Building Bazley's bound for ¹Ag, ³B₃u and ¹B₃u in Li₂⁴⁺ beside two charges −1 (60° rhombus, R = 0.8 bohr)

Two electrons move in the continuum around fixed point charges: Li(1), X(1), Li(2) and X(2) go round a rhombus of side R, whose angle at Li(1) is 60°, where R = 0.8. In atomic units Ĥ = h₁ + h₂ + 1/r₁₂, with h = −∇²/2 − 3/r_Li(1) + 1/r_X(1) − 3/r_Li(2) + 1/r_X(2). Energies omit the Coulomb energy among the centres, −4·3/0.8 + 1/0.8 + 9/1.3856 ≈ −7.255. The point group is D2h, with Li(1) at (0.69, 0, 0), X(1) at (0, 0.40, 0), Li(2) at (−0.69, 0, 0) and X(2) at (0, −0.40, 0). In each of the sectors ¹Ag (totally symmetric), ³B₃u (transforming like x) and ¹B₃u, the levels are E₀ ≤ E₁ ≤ …, with each multiplet counted once. Which configurations carry the lower bound on E₀?

Bounds are rounded outwards (lower ones down, upper ones up). Gaps and percentages come from the printed numbers.

The states of h below −0.392 are counted by the eigenvalues above 1 of its Birman–Schwinger kernel. Expanding that in 2024 Sturmians, with a bound on the rest, shows that eigenvalue number 31 is at most 0.999, so there are only 30: 8×ag + 5×b₃u + 5×b₁u + 5×b₂u + 2×b₂g + 2×b₁g + 2×b₃g + au. Gaussian orbitals |i⟩ approximate those, and b₃u + 2×ag + b₁g + b₂g + b₂u + b₁u more, marked °, allow for correlation. Bounds on their residuals prove h ≥ Σ eᵢ|i⟩⟨i| − 0.392(1 − P), where P projects on all 37. These are the main ones used below, with their radius about the centre of |charge|, their mean inverse distance from each kind of centre (which shows where they sit) and their e:

orbital | √⟨r²⟩ | ⟨1/r_Li(1)⟩ | ⟨1/r_X(1)⟩ | e
1ag | 0.910 | 1.79 | 1.22 | −4.484
1b₃u | 0.978 | 1.86 | 1.10 | −4.004
2ag | 2.4 | 0.59 | 0.53 | −1.376
2b₃u | 2.7 | 0.55 | 0.46 | −1.174
3ag | 2.4 | 0.57 | 0.57 | −1.028
5ag | 4.7 | 0.31 | 0.29 | −0.684
3b₃u | 5.2 | 0.28 | 0.25 | −0.598
6ag | 5.0 | 0.30 | 0.30 | −0.559
8ag | 7.8 | 0.19 | 0.18 | −0.425
6b₃u° | 2.4 | 1.54 | 0.82 | −0.240
9ag° | 2.6 | 1.02 | 0.96 | −0.237
10ag° | 2.6 | 1.74 | 0.86 | 0.274

Without repulsion a configuration has its bare energy, the sum of its e. A state with an electron outside P is only known to lie above −4.484 − 0.392 = −4.876, a ceiling on every bound from these orbitals. Bazley's projection restores part of the repulsion: by Cauchy–Schwarz, 1/r₁₂ is at least the operator that is (Q r₁₂ Q)⁻¹ on a set Q of configurations and 0 elsewhere, so that replacement lowers every level. A bound is set either by an eigenvalue of the matrix inside Q or by something left outside. Q starts from the lowest configuration. Each later step adds the lowest one outside if that holds the bound down, and otherwise the one that gains most at that step. The first few give a certificate: with their bare energies D on a diagonal and a rounded matrix M ≥ Q r₁₂ Q, completing squares in D + M⁻¹ − x leaves as many negative ones as there are eigenvalues below x. That is done with the exact M⁻¹ and shown rounded, without terms under 0.0005, and rounding M and x can leave it a little below the table's row for the same configurations. The conclusions use each table's last row, and not these short certificates.

¹Ag has 10·11/2 (ag⊗ag) + 6·7/2 (b₃u⊗b₃u) + 6·7/2 (b₁u⊗b₁u) + 6·7/2 (b₂u⊗b₂u) + 3·4/2 (b₂g⊗b₂g) + 3·4/2 (b₁g⊗b₁g) + 2·3/2 (b₃g⊗b₃g) + 1·2/2 (au⊗au) = 134 configurations. From above, 128 correlated Gaussians give −7.9631, which leaves 1.0049 to recover from bare (1ag)².

added to Q | its bare energy | bound set by | E₀ ≥ | recovered
(1ag)² | −4.484 − 4.484 = −8.968 | Q's matrix | −8.102 | 86.2%
1ag 2ag | −4.484 − 1.376 = −5.860 | Q's matrix | −8.089 | 87.5%
(1b₃u)² | −4.004 − 4.004 = −8.008 | Q's matrix | −8.079 | 88.5%
1ag 10ag° | −4.484 + 0.274 = −4.210 | Q's matrix | −8.071 | 89.3%
1ag 5ag | −4.484 − 0.684 = −5.168 | Q's matrix | −8.066 | 89.8%
1ag 8ag | −4.484 − 0.425 = −4.909 | Q's matrix | −8.061 | 90.3%
1ag 9ag° | −4.484 − 0.237 = −4.721 | Q's matrix | −8.058 | 90.6%
all 134 |  | Q's matrix | −8.039 | 92.4%

For the first three, with x = −8.081:

rows of M | rows of M⁻¹, to four decimals | diagonal of D + M⁻¹ − x
1.155  −0.214  −0.440 | 1.0226  0.0911  0.3674 | 0.1356
−0.214  2.357  0.011 | 0.0911  0.4324  0.0289 | 2.6534
−0.440  0.011  1.222 | 0.3674  0.0289  0.9504 | 1.0234

The quadratic form is about 2.653(v₂ + 0.034v₁ + 0.011v₃)² + 1.023(v₃ + 0.358v₁)² + 0.0013v₁². Outside Q nothing is below 1ag 3ag at −5.512, so E₀ ≥ −8.081, against the table's −8.079.

³B₃u has 10·6 (ag⊗b₃u) + 6·3 (b₁u⊗b₂g) + 6·3 (b₂u⊗b₁g) + 2·1 (b₃g⊗au) = 98 configurations. From above, 128 correlated Gaussians give −7.7780, which leaves 0.7100 to recover from bare 1ag 1b₃u.

added to Q | its bare energy | bound set by | E₀ ≥ | recovered
1ag 1b₃u | −4.484 − 4.004 = −8.488 | Q's matrix | −7.875 | 86.3%
1b₃u 9ag° | −4.004 − 0.237 = −4.241 | Q's matrix | −7.868 | 87.3%
1b₃u 3ag | −4.004 − 1.028 = −5.032 | Q's matrix | −7.862 | 88.2%
1b₃u 6ag | −4.004 − 0.559 = −4.563 | Q's matrix | −7.857 | 88.9%
1b₃u 2ag | −4.004 − 1.376 = −5.380 | Q's matrix | −7.853 | 89.4%
1ag 6b₃u° | −4.484 − 0.240 = −4.724 | Q's matrix | −7.850 | 89.9%
1ag 2b₃u | −4.484 − 1.174 = −5.658 | Q's matrix | −7.847 | 90.3%
all 98 |  | Q's matrix | −7.839 | 91.4%

For the first three, with x = −7.863:

rows of M | rows of M⁻¹, to four decimals | diagonal of D + M⁻¹ − x
1.631  −0.214  −0.170 | 0.6279  0.0699  0.0540 | 0.0029
−0.214  2.171  −0.320 | 0.0699  0.4777  0.0689 | 4.0997
−0.170  −0.320  2.390 | 0.0540  0.0689  0.4315 | 3.2625

The quadratic form is about 4.100(v₂ + 0.017v₁ + 0.017v₃)² + 3.261(v₃ + 0.016v₁)² + 0.0009v₁². Outside Q nothing is below 1ag 2b₃u at −5.658, so E₀ ≥ −7.863, against the table's −7.862.

¹B₃u has 10·6 (ag⊗b₃u) + 6·3 (b₁u⊗b₂g) + 6·3 (b₂u⊗b₁g) + 2·1 (b₃g⊗au) = 98 configurations. From above, 128 correlated Gaussians give −6.7750, which leaves 1.7130 to recover from bare 1ag 1b₃u.

added to Q | its bare energy | bound set by | E₀ ≥ | recovered
1ag 1b₃u | −4.484 − 4.004 = −8.488 | Q's matrix | −7.155 | 77.8%
1ag 2b₃u | −4.484 − 1.174 = −5.658 | Q's matrix | −7.140 | 78.7%
1ag 6b₃u° | −4.484 − 0.240 = −4.724 | Q's matrix | −7.122 | 79.7%
1b₃u 2ag | −4.004 − 1.376 = −5.380 | Q's matrix | −7.104 | 80.8%
1b₃u 10ag° | −4.004 + 0.274 = −3.730 | Q's matrix | −7.081 | 82.1%
1ag 3b₃u | −4.484 − 0.598 = −5.082 | Q's matrix | −7.066 | 83.0%
1b₃u 5ag | −4.004 − 0.684 = −4.688 | Q's matrix | −7.055 | 83.7%
all 98 |  | Q's matrix | −6.984 | 87.8%

For the first three, with x = −7.125:

rows of M | rows of M⁻¹, to four decimals | diagonal of D + M⁻¹ − x
0.751  −0.164  −0.132 | 1.3738  0.1033  0.1117 | 0.0108
−0.164  2.613  −0.400 | 0.1033  0.4026  0.0876 | 1.8696
−0.132  −0.400  1.993 | 0.1117  0.0876  0.5267 | 2.9277

The quadratic form is about 2.928(v₃ + 0.038v₁ + 0.030v₂)² + 1.867(v₂ + 0.054v₁)² + 0.0011v₁². Outside Q nothing is below 1b₃u 2ag at −5.380, so E₀ ≥ −7.125, against the table's −7.122.

Taking out of the full Q every configuration with an orbital of one symmetry lowers the bounds by:

orbitals | ¹Ag | ³B₃u | ¹B₃u
ag | 0.929 (to bare (1ag)²) | 0.649 (to bare 1ag 1b₃u) | 1.504 (to bare 1ag 1b₃u)
b₃u | 0.008 | 0.649 (to bare 1ag 1b₃u) | 1.504 (to bare 1ag 1b₃u)
b₁u | 0.005 | 0.001 | 0.015
b₂u | 0.004 | 0.001 | 0.015
b₂g | 0.001 | 0.001 | 0.015
b₁g | 0.001 | 0.001 | 0.015
b₃g | under 0.001 | under 0.001 | under 0.001
au | under 0.001 | under 0.001 | under 0.001

The full bounds took 26 s. In the vector that attains each (uncertified), the slack comes from the projected repulsion and from replacing h by e. Those two parts reach from the unrounded bound up to that vector's own true energy, and so need not add up to the gap to the Gaussians' upper bound. That gap is also given relative to the ionization energy (the ion's ground energy, from a separate trial function, less this level's upper bound: −4.460 + 7.963 = 3.503 for ¹Ag, −4.460 + 7.778 = 3.318 for ³B₃u, −4.460 + 6.775 = 2.315 for ¹B₃u).

sector | leading weights | true − projected repulsion | ⟨h₁ + h₂⟩ − bare | gap
¹Ag | (1ag)² 0.861, (1b₃u)² 0.134, 1ag 2ag 0.0017 | 0.8182 − 0.7864 = 0.0318 | 0.0498 | 0.0759 (2.2%)
³B₃u | 1ag 1b₃u 0.998, 1b₃u 9ag° 0.00050 | 0.6515 − 0.6419 = 0.0096 | 0.0527 | 0.0610 (1.8%)
¹B₃u | 1ag 1b₃u 0.976, 1ag 2b₃u 0.0076, 1b₃u 2ag 0.0053 | 1.5937 − 1.4195 = 0.1742 | 0.0657 | 0.2090 (9.0%)